Bounds on the spin states of a dimer of σ-bonded four-orbital ions with nine electrons

The cluster has eight orbitals and nine electrons, with model parameters in eV:
- ion A: orbitals σ, a, b and c at ε = 0; U = 2, J = 0.3
- ion B: orbitals σ, a, b and c at ε = −0.5; U = 2, J = 0.3
Each atom has Σ εᵢnᵢ + U Σ nᵢ↑nᵢ↓, plus Kanamori's (U − 5J/2)nᵢnⱼ − 2J Sᵢ·Sⱼ + J(c†ᵢ↑c†ᵢ↓cⱼ↓cⱼ↑ + h.c.) for each pair of its orbitals. The hopping −t Σσ (c†ᵢσ cⱼσ + h.c.) has t = 0.4 for A(σ)–B(σ).

E(S) is this finite model's lowest energy with total spin S, measured from 16.9 eV, the rounded minimum without hopping. Which spin is lowest, and how much of the Hilbert space does a proof need?

Bounds are rounded outwards (lower ones down, upper ones up, after a tiny safety margin that can shift even round values). Unless stated otherwise, differences and percentages come from the printed numbers, and those marked ≤ are rounded up.

Write n(s) for an atom with n electrons and spin s. The atomic multiplets used below are
- A: 3(3/2) at 3.3; 3(1/2) at 4.2; 4(2) at 6.6; 4(1) at 7.8; 4(0) at 8.4; 5(3/2) at 12.8; 5(1/2) at 13.7
- B: 4(2) at 4.6; 4(1) at 5.8 and 6.4; 4(0) at 6.4 and 7; 5(3/2) at 10.3; 5(1/2) at 11.2; 6(1) at 17.1; 6(0) at 17.7

Sort the states of spin S into classes by the multiplet on each atom. If a state's parts have lengths xₖ, then ⟨H⟩ ≥ Σ fₖxₖ² − 2Σ τₖₗxₖxₗ, where fₖ is class k's atomic energy and τₖₗ, for l < k, is the norm of the hopping between two classes. So this comparison matrix's lowest eigenvalue bounds E(S) from below. H also conserves the parity of the electron count in each of {A(σ), B(σ)}, A(a), A(b), A(c), B(a), B(b) and B(c), so each parity sector can have its own matrix, and E(S) is at least the least of their bounds. Numerically a lowest state lies in (even, odd, odd, odd, even, odd, odd) for S = 1/2 and (odd, odd, odd, odd, odd, odd, odd) for S = 7/2. There the matrix has 13 classes for S = 1/2 and two classes for S = 7/2.

class | A B | f | τ to earlier rows, S = 1/2 | τ to earlier rows, S = 7/2 | x² at the bound, S = 7/2 | true weight
1 | 4(2) 5(3/2) | 0 | – | – | 0.765 | 0.765
2 | 5(3/2) 4(2) | 0.5 | no such state | 0.400 to 1 | 0.235 | 0.235
3 | 4(1) 5(3/2) | 1.2 | – | no such state | – | –
4 | 5(3/2) 4(1) | 1.7 | 0.316 to 1, 0.0817 to 3 | no such state | – | –
5 | 4(1) 5(1/2) | 2.1 | 0.231 to 4 | no such state | – | –
6 | 5(3/2) 4(1) | 2.3 | 0.316 to 1, 0.0817 to 3, 0.231 to 5 | no such state | – | –
7 | 5(1/2) 4(1) | 2.6 | 0.327 to 3, 0.115 to 5 | no such state | – | –
8 | 4(0) 5(1/2) | 2.7 | 0.200 to 7 | no such state | – | –
9 | 5(1/2) 4(0) | 3.2 | 0.346 to 5, 0.200 to 8 | no such state | – | –
10 | 5(1/2) 4(1) | 3.2 | 0.327 to 3, 0.115 to 5, 0.200 to 8 | no such state | – | –
11 | 3(3/2) 6(1) | 3.5 | 0.447 to 1, 0.115 to 3, 0.327 to 5 | no such state | – | –
12 | 5(1/2) 4(0) | 3.8 | 0.346 to 5, 0.200 to 8 | no such state | – | –
13 | 3(1/2) 6(1) | 4.4 | 0.462 to 3, 0.163 to 5, 0.283 to 8 | no such state | – | –
14 | 3(1/2) 6(0) | 5 | 0.490 to 5, 0.283 to 8 | no such state | – | –

With their entries unrounded, the matrices' lowest eigenvalues are at least −0.1566 and −0.2217. Next, keep all states below a cut in f. Alone they give an upper bound. Keeping their coupling to the rest, whose own block is replaced by floors from its comparison matrix, gives a lower bound. For S = 7/2 the cuts keep 8, 8 and 8 of 8 states. The last row is a verified diagonalization, and the others took 61 s in all.

method | E(1/2) | E(3/2) | E(5/2) | E(7/2)
classes by charge alone | ≥ −0.444 | ≥ −0.444 | ≥ −0.444 | ≥ −0.222
classes by multiplet | ≥ −0.238 | ≥ −0.281 | ≥ −0.278 | ≥ −0.222
classes by multiplet and parity | ≥ −0.157 | ≥ −0.151 | ≥ −0.193 | ≥ −0.222
cut at 1 eV | [−0.157, −0.019] | [−0.151, −0.070] | [−0.193, −0.140] | [−0.222, −0.221]
cut at 3 eV | [−0.156, −0.101] | [−0.134, −0.133] | [−0.176, −0.175] | [−0.222, −0.221]
cut at 6 eV | [−0.156, −0.155] | [−0.134, −0.133] | [−0.176, −0.175] | [−0.222, −0.221]
all states | [−0.1560, −0.1559] | [−0.1333, −0.1332] | [−0.1753, −0.1752] | [−0.2217, −0.2216]

For S = 7/2 the multiplet bound in the sector shown is tight to 10⁻⁶ eV before rounding. The ground state is an octet, and the sextet is 46.3 to 46.5 meV higher. Given its upper bound, the rows down to classes by multiplet and parity already exclude the other spins shown.

With every hopping scaled, the bound by multiplet and parity and a numerical eigenvector give these brackets.

factor | E(1/2) | E(3/2) | E(5/2) | E(7/2) | width/|E(7/2)|
0.25 | [−0.00996, −0.00995] | [−0.00942, −0.00932] | [−0.01366, −0.01354] | [−0.01926, −0.01925] | ≤0.06%
0.5 | [−0.03967, −0.03965] | [−0.0378, −0.0363] | [−0.0529, −0.0513] | [−0.07016, −0.07015] | ≤0.02%
1.5 | [−0.3459, −0.3405] | [−0.337, −0.299] | [−0.394, −0.333] | [−0.40001, −0.39999] | ≤0.01%
2 | [−0.603, −0.580] | [−0.608, −0.531] | [−0.641, −0.507] | [−0.58816, −0.58815] | ≤0.01%